Temple's bound for H₈⁷⁺ as a piece of the triangular lattice

Nuclei 1–8, each of charge 1, are fixed in the xy plane at (0,1), (1,0), (1,2), (2,1), (2,3), (3,0), (3,2) and (4,1), with x in units of 0.75 and y in units of 0.75√3. An electron in ℝ³, at distances r₁, …, r₈ from them, has H = −½Δ − 1/r₁ − … − 1/r₈ in atomic units. We enclose its ground energy E from a trial function's mean ⟨H⟩ and variance σ².

Bounds are rounded outwards (lower ones down, upper ones up), and gaps come from the printed numbers. Each basis's ⟨H⟩ and Eckart's numerator are rounded up, and ρ and Eckart's denominator down.

The point group C₂v makes the sites within {1,8}, {2,6} and {3,7} equivalent. The distances, which the sums use unrounded, are
site | to 1 | to 2 | to 3 | to 4 | to 5 | to 6 | to 7 | to 8 | others' charge/distance, summed | ⟨H⟩ in its 1s orbital
1 | 0 | 1.5 | 1.5 | 1.5 | 3 | 2.60 | 2.60 | 3 | 3.44 | −3.67
2 | 1.5 | 0 | 2.60 | 1.5 | 3.97 | 1.5 | 3 | 2.60 | 3.36 | −3.59
3 | 1.5 | 2.60 | 0 | 1.5 | 1.5 | 3 | 1.5 | 2.60 | 3.77 | −3.92
4 | 1.5 | 1.5 | 1.5 | 0 | 2.60 | 1.5 | 1.5 | 1.5 | 4.38 | −4.38
5 | 3 | 3.97 | 1.5 | 2.60 | 0 | 3.97 | 1.5 | 3 | 2.89 | −3.21

The ground state has no node, so the group leaves it unchanged, and all trial functions below are invariant too. If ρ is at most the next level of that symmetry, then ⟨(H−E)(H−ρ)⟩ ≥ 0, so E ≥ ⟨H⟩ − σ²/(ρ − ⟨H⟩) once ⟨H⟩ < ρ. Birman–Schwinger with N Sturmian shells on each of the 8 sites and a bounded tail certifies these floors under the first three such levels:
N | lowest | second | third | time
2 | −6.04 | −5.79 | −5.59 | 50 ms
4 | −4.90 | −4.20 | −3.57 | 70 ms
6 | −4.83 | −4.05 | −3.30 | 0.2 s
8 | −4.82 | −4.03 | −3.27 | 0.5 s
12 | −4.813 | −4.018 | −3.250 | 6.6 s
So take ρ = −4.02.

As a first trial function u, add up
−e^(−0.25rᵢ²) + 3e^(−2rᵢ²) for i = 1,8;
−e^(−0.25rᵢ²) + 2e^(−2rᵢ²) for i = 2,6;
4e^(−2rᵢ²) for i = 3,7;
5e^(−0.25r₄²) + 10e^(−2r₄²);
e^(−2r₅²).
With T = −½Δ and V = T − H, normalized u has ⟨T⟩ = 1.109, ⟨V⟩ = 5.741, ‖Tu‖² = 3.70, 2⟨Tu,Vu⟩ = 16.10 and ⟨V²⟩ = 35.48. So ⟨H⟩ is in [−4.633, −4.632] and σ² = ‖Hu‖² − ⟨H⟩² ≈ 3.70 − 16.10 + 35.48 − 21.46, from unrounded integrals, is at most 1.63, which gives E ≥ −4.633 − 1.63/0.612 ≥ −7.30.

Now give each site Gaussians with exponents 0.05×2.5ʲ, j = 0–31 for s, 1–10 for p, 1–6 for d and 2–4 for f, and keep their combinations of that symmetry; the interval integrals take 73 s. Temple uses the Ritz vector, and Lehmann's bound is Temple's maximized over the basis, which grows in j or in angular momentum, whichever gives the smaller σ². The split is the percentage of σ² within 0.08 of a site, from 0.08 to 0.8, and beyond 0.8 (uncertified).
basis | size | ⟨H⟩ | σ² ≤ | split | Temple | Lehmann | its gap/(−E)
s, j≤3 | 20 | −4.749 | 0.898 | 36/53/11 | −5.99 | −5.93 | 25%
s, j≤6 | 35 | −4.797 | 0.446 | 73/21/6 | −5.38 | −5.34 | 11%
s, j≤10 | 55 | −4.798 | 0.144 | 47/33/20 | −4.99 | −4.97 | 3.6%
sp, j≤10 | 135 | −4.8101 | 0.0788 | 84/12/4 | −4.910 | −4.906 | 2.0%
sp, j≤15 | 160 | −4.8101 | 0.0206 | 42/44/14 | −4.837 | −4.831 | 0.43%
spd, j≤15 | 238 | −4.81096 | 0.00755 | 96/3/1 | −4.8206 | −4.8201 | 0.19%
spd, j≤20 | 263 | −4.81096 | 0.00108 | 73/19/8 | −4.8124 | −4.8122 | 0.026%
spd, j≤25 | 288 | −4.810969 | 0.000457 | 37/45/18 | −4.81155 | −4.81131 | 0.0071%
spdf, j≤25 | 336 | −4.810976 | 0.000180 | 57/29/14 | −4.81121 | −4.81114 | 0.0034%
spdf, j≤31 | 366 | −4.8109764 | 0.000111 | 30/47/23 | −4.811117 | −4.811050 | 0.0015%
In the last row Temple's bound is 0.000111/0.791 ≈ 0.00014 under ⟨H⟩, and beats the Sturmian floor −4.813.

Raising the top exponent from 46566 to 4.5×10⁶ divides σ² by 7.0 and lifts Temple's bound by 0.0082, while the unrounded ⟨H⟩ moves by 6×10⁻⁹. A missing cusp costs variance in proportion to (charge × ψ)² at the site. The best ψ has |ψ| = 0.23 at {1,8}, |ψ| = 0.19 at {2,6}, |ψ| = 0.33 at {3,7}, |ψ| = 0.68 at {4} and |ψ| = 0.079 at {5}, which, counting every site, predicts shares of 12%, 8%, 25%, 54% and 1% (rounded to total 100%); within 0.08 of the sites, the row spd, j≤15 has 12%, 9%, 25%, 53% and 1%.

Leaving out some of the 366 functions moves the two unrounded bounds as follows:
left out | ⟨H⟩ rises by | Lehmann falls by
j>10 | 5.3×10⁻⁶ | 0.084
exponents up to 0.125 | 9.9×10⁻⁷ | 6.3×10⁻⁶
p | 0.00058 | 0.013
d | 0.00074 | 0.0089
f | 6.9×10⁻⁶ | 0.00017
those on {1,8} | 0.0054 | 0.036
those on {2,6} | 0.0034 | 0.0024
those on {3,7} | 0.010 | 0.0072
those on {4} | 0.024 | 0.11
those on {5} | 0.00028 | 0.00050

The second level's floor from N = 2, −5.79, is under E itself and can't serve as ρ. With ρ = −4.2 from N = 4, Temple's last gap would be 0.00018 in place of 0.00014. Lehmann's method with two levels under ρ = −3.25 gives E ≥ −4.811014. Its floor for the second level of this symmetry, with the second Ritz value, puts that level in [−4.014620, −4.014566], which is [0.796356, 0.796448] above E. By Eckart's inequality, at most (⟨H⟩ − E)/(ρ − E) ≤ 3.8×10⁻⁵/0.791 ≤ 4.9×10⁻⁵ of the last Ritz vector's squared norm lies outside the true state. Altogether −4.811014 ≤ E ≤ −4.8109764.